Spectral gap of a quantum graph with seven vertices and eleven wires

The wires are AB, AC, BG, CE, DE, DG, EF of length 1; AD, BC, DF, FG of length 3. The Hamiltonian is −d²/dx², with ψ continuous and outgoing slopes that add up to zero at each vertex, so λ₁ = 0. Bound the gap λ₂. Then enclose the next levels.

Bounds are rounded outwards (lower ones down, upper ones up). Percentages and ratios come from the printed bounds.

No single cut disconnects the graph, so rearrangement compares it with a ring of the same length 19: λ₂ ≥ 4π²/361 ≥ 0.109.

From above, take ψ linear on each wire, with A = −9, B = −8, C = −7, D = 4, E = 3, F = 11, G = 1.

wire | ℓ | ∫ψ′² | ∫ψ | ∫ψ²
AB | 1 | 1 | −17/2 | 217/3
AC | 1 | 4 | −8 | 193/3
AD | 3 | 169/3 | −15/2 | 61
BC | 3 | 1/3 | −45/2 | 169
BG | 1 | 81 | −7/2 | 19
CE | 1 | 100 | −2 | 37/3
DE | 1 | 1 | 7/2 | 37/3
DF | 3 | 49/3 | 45/2 | 181
DG | 1 | 9 | 5/2 | 7
EF | 1 | 64 | 7 | 163/3
FG | 3 | 100/3 | 18 | 133
all | 19 | 1099/3 | 3/2 | 2357/3

With its mean removed, λ₂ ≤ (1099/3)/(2357/3 − (3/2)²/19) = 83524/179105 ≤ 0.4664.

On all such functions, ∫ψ′² − 0.45∫ψ² has the diagonal (1.583, 1.583, 1.583, 1.467, 2.55, 0.6167, 1.583) and the off-diagonals −1.075 for ℓ = 1 and −0.5583 for ℓ = 3. Of its pivots 1.58, 0.853, −1.09, 1.93, 3.60, 0.110, 1.83, one is negative, so these functions' gap exceeds 0.45. The rest of a general ψ vanishes at the vertices, adds its energy without a cross term, and costs at least π²/9. By Cauchy–Schwarz, 1/λ₂ ≤ 1/0.45 + 9/π², so λ₂ ≥ 0.3190. Dividing the wires into equal elements, the same two arguments give:

length | nodes | lower | upper | width/upper | time
1 | 15 | 0.366 | 0.382 | 4.2% | 1 ms
1/2 | 34 | 0.3689 | 0.3725 | 0.97% | 2 ms
1/4 | 72 | 0.36940 | 0.37028 | 0.24% | 3 ms
1/8 | 148 | 0.36952 | 0.36974 | 0.060% | 10 ms

On a wire of length ℓ, a solution of energy k² is fixed by its end values, which allows an exact count. The number of levels below k² is Σ⌊kℓ/π⌋ plus the number of negative Gaussian pivots of the vertex matrix with diagonal Σ cot kℓ and off-diagonals −1/sin kℓ.

Here every kℓ is below π, so only the pivots count.

k | pivots, A to G | count
0.60791 | 2.62, 1.44, −1.92, 3.21, 5.90, 0.037, 0.0077 | 1
0.60792 | 2.62, 1.44, −1.92, 3.21, 5.90, 0.037, −0.012 | 2

The count alone gives 0.369554 ≤ λ₂ ≤ 0.369567, and its lower bound is 3.4 times the first one.

The same count encloses the next levels, here beside Friedlander's lower bound (nπ/38)² and the levels ((n − 1)π/19)² of an interval, which are no bound in general.

n | Friedlander | interval | lower | upper
3 | 0.0615 | 0.109 | 0.6725 | 0.6726
4 | 0.109 | 0.246 | 0.8162 | 0.8163
5 | 0.170 | 0.437 | 1.146 | 1.147
6 | 0.246 | 0.683 | 1.465 | 1.466
7 | 0.334 | 0.984 | 1.785 | 1.787
8 | 0.437 | 1.34 | 2.152 | 2.153
9 | 0.553 | 1.75 | 3.229 | 3.231
10 | 0.683 | 2.21 | 3.994 | 3.995
11 | 0.827 | 2.73 | 4.308 | 4.309
12 | 0.984 | 3.31 | 5.153 | 5.155